Temple and Lehmann bounds for the sech well in the d wave

In the continuum in three dimensions, H = −∇² + V(r) (ħ = 1, mass ½), with V(r) = −30 sech(r). Bound the lowest level E with ℓ = 2, using N-term polynomials in r times r³ e^(−2.5r) or in r² times r³ e^(−r²) as reduced radial functions. Errors are relative to the binding energy.

Bounds are rounded outwards (lower ones down, upper ones up), and Temple's parameter ρ is rounded down. Errors and the gap come from the printed numbers.

Temple's bound, E ≥ ⟨H⟩ − σ²/(ρ − ⟨H⟩) with σ² = ⟨H²⟩ − ⟨H⟩², follows from (H − E)(H − ρ) ≥ 0. It needs a ρ above ⟨H⟩ and no higher than the rest of this sector's spectrum. Interval arithmetic shows V + 6/r² ≥ −0.6878 + 2.44214784/sinh²(0.66r) − 26.59725684 sech²(0.66r). That Pöschl–Teller potential, a constant plus α²s(s − 1)/sinh²(αr) − α²b(b + 1) sech²(αr) with α = 0.66, s = 2.92 and b = 7.33, adds −α²(b − s − 2n)² to that constant for n nodes. It therefore has its second level at −0.6878 − (0.66·2.41)² ≈ −3.218, so take ρ = −3.3. For reference, node counting gives −9.0550123 < E < −9.0550122. The tables give the N-term Ritz upper bound, that state's variance and Temple bound, and Lehmann's lower bound. Brackets give errors from the middle of the node count's interval.

For u = r³ e^(−2.5r), Hu/u = 15/r − 6.25 − 30 sech(r). ⟨1/r⟩ = 5/6 ≈ 0.8333333 and ⟨sech(r)⟩ ≈ 0.4959960, so ⟨H⟩ ≈ −8.62988. The square is 225/r² − 187.5/r + 39.0625 − 900 sech(r)/r + 375 sech(r) + 900 sech²(r), so ⟨H²⟩ ≈ 187.500 − 156.250 + 39.063 − 430.697 + 185.998 + 254.809 ≈ 80.423 and σ² ≈ 5.948. Temple subtracts 5.948/5.330 ≈ 1.116.
With u normalized and ru added, the matrices of 1, H and H² are S ≈ [[1, 1.4], [1.4, 2.24]], H ≈ [[−8.62988, −11.5984], [−11.5984, −16.3133]] and G ≈ [[80.4226, 101.265], [101.265, 135.614]]. From the unrounded entries, Ritz's equation is λ² + 11.3164λ + 22.3502 ≈ 0. Lehmann's bound, the best Temple bound in the span, is the root below ρ of det(G − ρH − λ(H − ρS)), here λ² − 17.5254λ − 243.848 ≈ 0.
N | Ritz | its σ² | its Temple bound | Lehmann
1 | −8.629 (4.7%) | 5.95 | −9.75 (7.7%) | −9.75 (7.7%)
2 | −8.767 (3.2%) | 8.84 | −10.39 (15%) | −9.144 (0.98%)
3 | −8.92 (1.5%) | 2.93 | −9.45 (4.4%) | −9.088 (0.36%)
4 | −9.036 (0.21%) | 0.339 | −9.096 (0.45%) | −9.078 (0.25%)
6 | −9.0503 (0.052%) | 0.353 | −9.112 (0.63%) | −9.070 (0.17%)
8 | −9.05468 (0.0037%) | 0.00984 | −9.0564 (0.015%) | −9.05601 (0.011%)
At N = 8 (1.1 s), the Ritz state's innermost 1% of probability carries 23% of σ², and its outermost 1% carries 26%.

For u = r³ e^(−r²), Hu/u = 14 − 4r² − 30 sech(r). ⟨r²⟩ = 7/4 = 1.75 and ⟨sech(r)⟩ ≈ 0.530467, so ⟨H⟩ ≈ −8.91401. The square is 196 − 112r² + 16r⁴ − 840 sech(r) + 240r² sech(r) + 900 sech²(r), so ⟨H²⟩ ≈ 196.000 − 196.000 + 63.000 − 445.592 + 191.558 + 272.302 ≈ 81.268 and σ² ≈ 1.808. Temple subtracts 1.808/5.614 ≈ 0.3221.
Adding r²u gives S ≈ [[1, 1.75], [1.75, 3.9375]], H ≈ [[−8.91401, −15.1947], [−15.1947, −27.9617]] and G ≈ [[81.2675, 138.048], [138.048, 243.375]]. From the unrounded entries, Ritz's equation is λ² + 11.2905λ + 20.9964 ≈ 0. Lehmann's is λ² + 6.74439λ − 22.8390 ≈ 0.
N | Ritz | its σ² | its Temple bound | Lehmann
1 | −8.91 (1.6%) | 1.81 | −9.24 (2.0%) | −9.24 (2.0%)
2 | −8.94 (1.3%) | 1.58 | −9.23 (1.9%) | −9.23 (1.9%)
3 | −9.0472 (0.086%) | 0.210 | −9.084 (0.32%) | −9.077 (0.24%)
4 | −9.0501 (0.054%) | 0.130 | −9.073 (0.20%) | −9.070 (0.17%)
6 | −9.05473 (0.0031%) | 0.0110 | −9.0567 (0.019%) | −9.0564 (0.015%)
8 | −9.054991 (0.00023%) | 0.00106 | −9.05518 (0.0019%) | −9.05515 (0.0015%)
At N = 8 (1.8 s), the Ritz state's innermost 1% of probability carries 25% of σ², and its outermost 1% carries 23%. The node count's ρ = −3.16 would take Lehmann's bound to −9.05514 (0.0014%).

With ρ = −3.3, the tables give at best −9.05515 ≤ E ≤ −9.054991, a gap of 0.0018%.